Casimir bounds for Cu₈ as a pair of butterflies linked at the bodies

All 8 sites are Cu²⁺ (s = 1/2). H = Σ J Sᵢ·Sⱼ over 12 bonds (model values, cm⁻¹):
J = 40 on 1–3, 1–4, 2–3, 2–4, 5–7, 5–8, 6–7, 6–8
J = 30 on 1–2, 5–6
J = −10 on 1–5, 2–6
Bound E₀, the lowest of its 256 energies, by splitting H into solvable pieces.

Bounds are rounded outwards (lower ones down, upper ones up). Gaps, the slack and its shares come from the printed numbers.

If H is a sum of pieces, E₀ is at least the sum of their lowest eigenvalues. S(A) sums the spins on the sites A, so S(A)² = Σ s(s+1) + 2Σ Sᵢ·Sⱼ. Two such spins of sizes a and b, coupled to c (written a ⊗ b → c), have S(A)·S(B) = [c(c+1) − a(a+1) − b(b+1)]/2. Images are under the 16 symmetries generated by (7 8), (3 4), (1 2)(5 6) and (1 5)(2 6)(3 7)(4 8).

Minimizing each bond, E₀ ≥ −2×30×(1/2)×(1/2 + 1) − 8×40×(1/2)×(1/2 + 1) − 2×10×(1/2)×(1/2) = −290. That would need S₁·S(2,3,4) = −3×0.75 = −2.25, below its minimum −1.25.

A star is a site with some of its neighbours. A linear program shares the couplings among stars:
  15 S₁·S(2,3,4) ≥ −15×(1/2)×(3/2 + 1) = −18.75; likewise S₂·S(1,3,4), S₅·S(6,7,8) and S₆·S(5,7,8)
  25 S₁·S(3,4) ≥ −25×(1/2)×(1 + 1) = −25; likewise S₂·S(3,4), S₅·S(7,8) and S₆·S(7,8)
  −10 S₁·S₅ ≥ −10×(1/2)×(1/2) = −2.5; likewise S₂·S₆
Pairs in several pieces get their full J: 2×15 = 30 on 1–2; 25 + 15 = 40 on 1–3 (and pairs equivalent by symmetry). So E₀ ≥ −4×18.75 − 4×25 − 2×2.5 = −180. No weights do better: ⟨Sᵢ·Sⱼ⟩ = −0.25 on 1–2, 5–6; −0.5 on 1–3, 1–4, 2–3, 2–4, 5–7, 5–8, 6–7, 6–8; 0.25 on 1–5, 2–6 obeys all such inequalities at this energy. But it makes S(1,2,3)² = 2.25 + 2×(−0.25 − 2×0.5) = −0.25, below its minimum 0.75.

Adding triangles:
  20 S(1,2,3)² ≥ 20×(1/2)×(3/2) = 15; likewise S(1,2,4)², S(5,6,7)² and S(5,6,8)²
  −50 S₁·S₂ ≥ −50×(1/2)×(1/2) = −12.5; likewise S₅·S₆
  −10 S₁·S₅ ≥ −10×(1/2)×(1/2) = −2.5; likewise S₂·S₆
Pairs in several pieces get their full J: 2×40 − 50 = 30 on 1–2 (and pairs equivalent by symmetry). Subtract the squares' s(s+1) terms, 240×0.75 = 180. So E₀ ≥ 4×15 − 2×12.5 − 2×2.5 − 180 = −150. Bicliques such as S(1,2)·S(3,4) gain nothing.

Any state's mean energy bounds E₀ from above. A collinear state with 3, 4, 7, 8 down frustrates 1–2, 5–6 and gives −8×10 − 2×2.5 + 2×7.5 = −70. In a coupled state Sᵢ acts as gᵢS(A) (projection theorem), with g = 1 at first. Joining A to B adds the energy K times the product S(A)·S(B), where K = Σ J gᵢgⱼ over the bonds between them:
  Align S(1,2) to 1: g = 1/2, inner bonds 30×0.25 = 7.5.
  Align S(3,4) to 1: g = 1/2.
  Align S(5,6) to 1: g = 1/2, inner bonds 30×0.25 = 7.5.
  Align S(7,8) to 1: g = 1/2.
  S(5,6) with S(7,8), 1 ⊗ 1 → 0: product (0 − 2 − 2)/2 = −2, K = 4×40×(1/2)×(1/2) = 40, energy −80.
  S(1,2) with S(3,4), 1 ⊗ 1 → 0: product (0 − 2 − 2)/2 = −2, K = 4×40×(1/2)×(1/2) = 40, energy −80.
So E₀ ≤ 2×7.5 − 2×80 = −145, with S = 0.

method | certified E₀ | relative gap to −145.4667
12 bonds | ≥ −290.00 | 99.4%
+ 48 stars | ≥ −180.00 | 24%
+ 4 triangles | ≥ −150.00 | 3.1%
+ 3 bicliques | ≥ −150.00 | 3.1%
+ mixtures of S(A)², S(B)², S(A)·S(B) (<0.1 s) | ≥ −150.00 | 3.1%
SDP, ⟨O†O⟩ ≥ 0 for O linear in the spins (7 moments, <0.1 s) | ≥ −210.01 | 44%
SDP, O quadratic (38 moments, <0.1 s) | ≥ −145.4670 | <0.001%
collinear | ≤ −70.00 | 52%
coupled | ≤ −145.00 | 0.32%
diagonalization (blocks ≤ 28, <0.1 s) | −145.4668 to −145.4667 | 0

Uncertified ⟨Sᵢ·Sⱼ⟩, averaged over images, in the ground state (coupled state in brackets): 0.249 (0.250) on 1–2, −0.499 (−0.500) on 1–3, 0.045 (0.000) on 1–5. The last split's slack, −145.4667 + 150 = 4.5333, divides among its pieces by how far their means in that state (from unrounded correlations) exceed their minima:
piece | mean | minimum | share with images
−10 S₁·S₅ | −0.45 | −2.5 | 90%
20 S(1,2,3)² | 15.092 | 15 | 8%
−50 S₁·S₂ | −12.468 | −12.5 | 1%
Rounding makes the shares total 99%.

Diagonalization finds S = 0 for the ground state. It puts other total spins, led by 1, above −108.45, so at least 37.0167 cm⁻¹ higher.